Bending Li₂H⁶⁺

In shape I: Nuclei 1–3, of charges 3, 1, 3, are fixed in the xy plane with R₁₂ = 0.9, R₂₃ = 1.35 and an angle of 60° at 2, which the x axis bisects. The angle opens to 90° in II, 120° in III, 150° in IV and 170° in V. An electron in ℝ³ has H = −½Δ − Σ Zᵢ/rᵢ in atomic units, Zᵢ being the 3 charges and rᵢ its distances to them. How do I, II, III, IV and V rank by the ground energy E, and by E + U with the nuclear repulsion U?

Bounds are rounded outwards (lower ones down, upper ones up). Differences and the percentage come from the printed bounds.

First, each one's point group, its repulsion, and the upper bound from an atomic orbital exp(−Zᵢrᵢ) on the best site:
I (Cs): U = 3/0.9 + 9/√1.4175 + 3/1.35 is in [13.1148, 13.1149]. Site 1 feels the potential 1/0.9 + 3/1.19 ≈ 3.63, and gives E ≤ −8.10.
II (Cs): U = 3/0.9 + 3/1.35 + 9/√2.6325 is in [11.1025, 11.1026]. Site 1 feels the potential 1/0.9 + 3/1.62 ≈ 2.96, and gives E ≤ −7.44.
III (Cs): U = 3/0.9 + 3/1.35 + 9/√3.8475 is in [10.1438, 10.1439]. Site 1 feels the potential 1/0.9 + 3/1.96 ≈ 2.64, and gives E ≤ −7.12.
IV (Cs): U = 3/0.9 + 3/1.35 + 9/2.176452 is in [9.6907, 9.6908]. Site 1 feels the potential 1/0.9 + 3/2.18 ≈ 2.49, and gives E ≤ −6.97.
V (Cs): U = 3/0.9 + 3/1.35 + 9/2.241781 is in [9.5702, 9.5703]. Site 1 feels the potential 1/0.9 + 3/2.24 ≈ 2.45, and gives E ≤ −6.93.

By Lieb's monotonicity theorem, E can't fall if none of the 3 distances shrinks.
E(I) ≤ E(II): going from one to the other stretches R₁₃ from 1.19 to 1.62.
E(II) ≤ E(III): going from one to the other stretches R₁₃ from 1.62 to 1.96.
E(III) ≤ E(IV): going from one to the other stretches R₁₃ from 1.96 to 2.18.
E(IV) ≤ E(V): going from one to the other stretches R₁₃ from 2.18 to 2.24.

Write E = −k²/2. Relative to −½Δ + k²/2, each k/rᵢ has the eigenvalue 1/n on the nth shell of Sturmians (hydrogen orbitals with exponent k) about its site. Raising these to 1/(N+1) past shell N can only strengthen the attraction, and dropping them only weaken it, so finite matrices enclose E (Birman–Schwinger). The table has these enclosures, and how many of the 10 pairs they order.
N | I | II | III | IV | V | by E | by E+U | time
2 | [−9.84, −6.70] | [−9.57, −5.77] | [−9.53, −5.43] | [−9.52, −5.31] | [−9.52, −5.29] | 0 | 0 | 50 ms
4 | [−8.78, −8.22] | [−8.05, −7.11] | [−7.82, −6.52] | [−7.76, −6.24] | [−7.75, −6.16] | 4 | 4 | 60 ms
6 | [−8.64, −8.42] | [−7.80, −7.45] | [−7.47, −6.98] | [−7.34, −6.75] | [−7.30, −6.69] | 6 | 7 | 0.1 s
8 | [−8.60, −8.48] | [−7.73, −7.56] | [−7.37, −7.12] | [−7.21, −6.92] | [−7.17, −6.87] | 7 | 9 | 0.4 s
12 | [−8.567, −8.529] | [−7.686, −7.624] | [−7.301, −7.213] | [−7.14, −7.03] | [−7.10, −6.98] | 9 | 9 | 4.7 s

N = 12 leaves open IV/V in E + U. The ground state is invariant under its point group, and the same shells give a floor ρ under the second invariant level. So an invariant Gaussian trial function with variance σ² has Temple's E ≥ ⟨H⟩ − σ²/(ρ − ⟨H⟩).
IV: 246 functions (2.5 s) give E ≤ ⟨H⟩ ≤ −7.09310 and σ² ≤ 0.000464; with ρ = −6.69, E(IV) ≥ −7.09310 − 0.000464/0.4031 ≥ −7.0943.
V: 246 functions (2.6 s) give E ≤ ⟨H⟩ ≤ −7.04845 and σ² ≤ 0.000479; with ρ = −6.66, E(V) ≥ −7.04845 − 0.000479/0.38845 ≥ −7.0497.

With the best bounds above, the differences in E are II − I in [0.84, 0.95], III − II in [0.32, 0.48], IV − III in [0.118, 0.208] and V − IV in [0.0434, 0.0459]. So I < II < III < IV < V. The widest enclosure is 5.9% of the least difference between I and V, 1.4793. The differences in E + U are IV − V in [0.0745, 0.0772], III − IV in [0.245, 0.335], II − III in [0.48, 0.64] and I − II in [1.06, 1.17]. So V < IV < III < II < I.